One electron on the bare nuclei of C₃H₁₀N₂ (SMILES CNC(C)N)

The 15 nuclei of C₃H₁₀N₂ are fixed by this idealized Z-matrix, in bohr and degrees:
C1
N2 C1 2.75
C3 N2 2.7 C1 114
C4 C3 2.9 N2 109 C1 155
N5 C3 2.75 N2 105 C1 −85
H6 C1 2.05 N2 112 C3 60
H7 C1 2.05 N2 111 C3 −60
H8 C1 2.05 N2 109 C3 180
H9 N2 1.95 C1 110 H6 −60
H10 C3 2.05 N2 113 C1 35
H11 C4 2.05 C3 112 N2 60
H12 C4 2.05 C3 111 N2 180
H13 C4 2.05 C3 111 N2 −65
H14 N5 1.9 C3 109 N2 −175
H15 N5 1.9 C3 109 N2 70
One nonrelativistic electron in ℝ³ has H = −½Δ − Σ Zᵢ/rᵢ in atomic units. We enclose the deepest levels of this ion, C₃H₁₀N₂⁴¹⁺.

Bounds are rounded outwards (lower ones down, upper ones up). Percentages come from the printed numbers.

Near a nucleus Z, the other 14 attract by Φ + U₁ + U₂ + …, where the multipole Uₗ has the angular mean square (Mₗrˡ)²/(2l+1), so M₁ is the field. Its 1s level should be near e = −Z²/2 − Φ. Distances are shown rounded, but all sums use them unrounded.
C1: Φ = 7/2.75 + 6/4.57 + 6/7.000 + 7/5.72 + 3×1/2.05 + 1/3.88 + 1/4.84 + 1/7.80 + 1/8.57 + 1/7.36 + 1/7.41 + 1/5.26 ≈ 8.573, so e ≈ −26.573. The fields, 0.93 from N2, 0.29 from C3, 0.24 from H6, 0.24 from H7 and 10 more, combine to M₁ = 1.39; M₂ = 0.314 and M₃ = 0.227.
N2: Φ = 6/2.75 + 6/2.7 + 6/4.56 + 7/4.32 + 1/3.999 + 2×1/3.98 + 1/3.93 + 1/1.95 + 1/5.09 + 1/6.35 + 1/5.14 + 1/5.99 + 1/4.83 ≈ 9.781, so e ≈ −34.281. The fields, 0.82 from C3, 0.79 from C1, 0.37 from N5, 0.29 from C4 and 10 more, combine to M₁ = 1.26; M₂ = 0.382 and M₃ = 0.232.
C3: Φ = 6/4.57 + 7/2.7 + 6/2.9 + 7/2.75 + 1/5.13 + 1/5.10 + 1/6.31 + 1/3.76 + 1/2.05 + 1/4.13 + 2×1/4.11 + 2×1/3.82 ≈ 11.076, so e ≈ −29.076. The fields, 0.96 from N2, 0.93 from N5, 0.71 from C4, 0.29 from C1 and 10 more, combine to M₁ = 0.899; M₂ = 0.255 and M₃ = 0.305.
C4: Φ = 6/7.000 + 7/4.56 + 6/2.9 + 7/4.68 + 1/7.91 + 1/7.38 + 1/8.42 + 1/5.25 + 1/4.03 + 3×1/2.05 + 1/4.998 + 1/6.31 ≈ 8.598, so e ≈ −26.598. The fields, 0.71 from C3, 0.34 from N2, 0.32 from N5, 0.24 from H11 and 10 more, combine to M₁ = 1.30; M₂ = 0.259 and M₃ = 0.196.
N5: Φ = 6/5.72 + 7/4.32 + 6/2.75 + 6/4.68 + 1/5.31 + 1/6.73 + 1/7.39 + 1/4.29 + 1/3.95 + 1/5.16 + 1/5.26 + 1/6.45 + 2×1/1.9 ≈ 8.681, so e ≈ −33.181. The fields, 0.79 from C3, 0.37 from N2, 0.28 from H14, 0.28 from H15 and 10 more, combine to M₁ = 1.45; M₂ = 0.341 and M₃ = 0.197.

Cutting space into disjoint balls and their exterior, with Neumann conditions, lowers every level. For a nucleus alone in a ball of radius d, the slopes of hydrogen's regular s and p solutions at Zd give floors, in units of Z²: N (d = 0.8) has its first two levels above −0.503×49 and −0.181×49; C (d = 0.9) has its first two levels above −0.504×36 and −0.183×36; H (d = 0.6) has no level under −2.557. In C3's ball the others attract by at most Σ Z/(distance − 0.9) ≈ 6/3.67 + 7/1.8 + 6/2 + 7/1.85 + 1/4.23 + 1/4.20 + 1/5.41 + 1/2.86 + 1/1.15 + 1/3.23 + 2×1/3.21 + 2×1/2.92, which rounds up to 15.9. The exterior's potential is harmonic, so it is lowest on some ball's surface. For each ball, here are that attraction, the floors under its first two levels, and the floor under the potential on its surface.
ball | others | first | second | surface
C1 | 11.9 | −30.1 | −18.5 | −18.6
N2 | 13.1 | −37.8 | −22.0 | −21.9
C3 | 15.9 | −34.1 | −22.5 | −22.6
C4 | 11.8 | −30.0 | −18.4 | −18.5
N5 | 11.5 | −36.2 | −20.4 | −20.3
H9 (the worst H) | 14.0 | −16.6 | – | −15.7
So at most 5 levels lie under ρ = −22.6, set by C3's surface, and the ground energy is at least −37.8, against −882 for the united atom.

With that count, Temple's lower bound lies about σ²/(−22.6 − e) under the energy of a trial function with variance σ². A plain 1s has σ² ≈ M₁²/Z² + 9M₂²/2Z⁴ + 45M₃²/Z⁶. The factor 1 + Σ Uₗ(1/(lZ²) + r/((l+1)Z)), over l ≤ L, cancels those multipoles and gains about 9M₁²/4Z⁴ + 15M₂²/2Z⁶ + 525M₃²/8Z⁸.
C1: σ² ≈ 1.39²/36 + 0.314²/288 + 0.227²/1037 ≈ 0.054, and with every remainder bounded it is at most 0.055, costing 0.055/3.97 = 0.014. Polarizing gains 0.0034 + 1.6×10⁻⁵ + 2.0×10⁻⁶, and leaves σ² ≤ 0.00078, 0.00019, 0.00013 for L = 1, 2, 3.
N2: σ² ≈ 1.26²/49 + 0.382²/534 + 0.232²/2614 ≈ 0.033, and with every remainder bounded it is at most 0.033, costing 0.033/11.7 = 0.0028. Polarizing gains 0.0015 + 9.3×10⁻⁶ + 6.1×10⁻⁷, and leaves σ² ≤ 0.00033, 4.6×10⁻⁵, 2.1×10⁻⁵ for L = 1, 2, 3.
C3: σ² ≈ 0.899²/36 + 0.255²/288 + 0.305²/1037 ≈ 0.023, and with every remainder bounded it is at most 0.024, costing 0.024/6.48 = 0.0037. Polarizing gains 0.0014 + 1.0×10⁻⁵ + 3.6×10⁻⁶, and leaves σ² ≤ 0.00037, 0.00014, 2.9×10⁻⁵ for L = 1, 2, 3.
C4: σ² ≈ 1.30²/36 + 0.259²/288 + 0.196²/1037 ≈ 0.047, and with every remainder bounded it is at most 0.048, costing 0.048/4.00 = 0.012. Polarizing gains 0.0029 + 1.1×10⁻⁵ + 1.5×10⁻⁶, and leaves σ² ≤ 0.00056, 0.00015, 9.3×10⁻⁵ for L = 1, 2, 3.
N5: σ² ≈ 1.45²/49 + 0.341²/534 + 0.197²/2614 ≈ 0.043, and with every remainder bounded it is at most 0.044, costing 0.044/10.6 = 0.0042. Polarizing gains 0.0020 + 7.4×10⁻⁶ + 4.4×10⁻⁷, and leaves σ² ≤ 0.00037, 5.6×10⁻⁵, 3.7×10⁻⁵ for L = 1, 2, 3.

Lehmann's method treats the 5 functions together: if (H−λ)(H−ρ) is negative on the span of m of them, m levels lie between λ and ρ. Terms between sites are bounded by Cauchy–Schwarz. This and Ritz's upper bounds take 0.8 s of interval arithmetic. The table has each level's enclosure without polarization, its widths before rounding as L grows, and the best enclosure.
level | near | L=0 | widths at L=1, 2, 3 | best | width/Φ
1 | N2 | [−34.2839, −34.2810] | 3×10⁻⁵, 4×10⁻⁶, 2×10⁻⁶ | [−34.282558, −34.282556] | 2×10⁻⁵%
2 | N5 | [−33.1851, −33.1809] | 3×10⁻⁵, 5×10⁻⁶, 3×10⁻⁶ | [−33.182959, −33.182955] | 5×10⁻⁵%
3 | C3 | [−29.0793, −29.0756] | 6×10⁻⁵, 2×10⁻⁵, 5×10⁻⁶ | [−29.077064, −29.077059] | 5×10⁻⁵%
4 | C4 | [−26.610, −26.597] | 0.0001, 3×10⁻⁵, 2×10⁻⁵ | [−26.60049, −26.60046] | 0.0003%
5 | C1 | [−26.587, −26.572] | 0.0002, 5×10⁻⁵, 3×10⁻⁵ | [−26.57604, −26.57600] | 0.0005%

The N levels spread over at least 1.09, from N2 up to N5. The C levels spread over at least 2.50, from C3 up to C1. To more digits C1's e is in [−26.5726288, −26.5726287], so level 5 lies between 0.00337 and 0.00342 below it. The balls' −37.8 was 10% too low.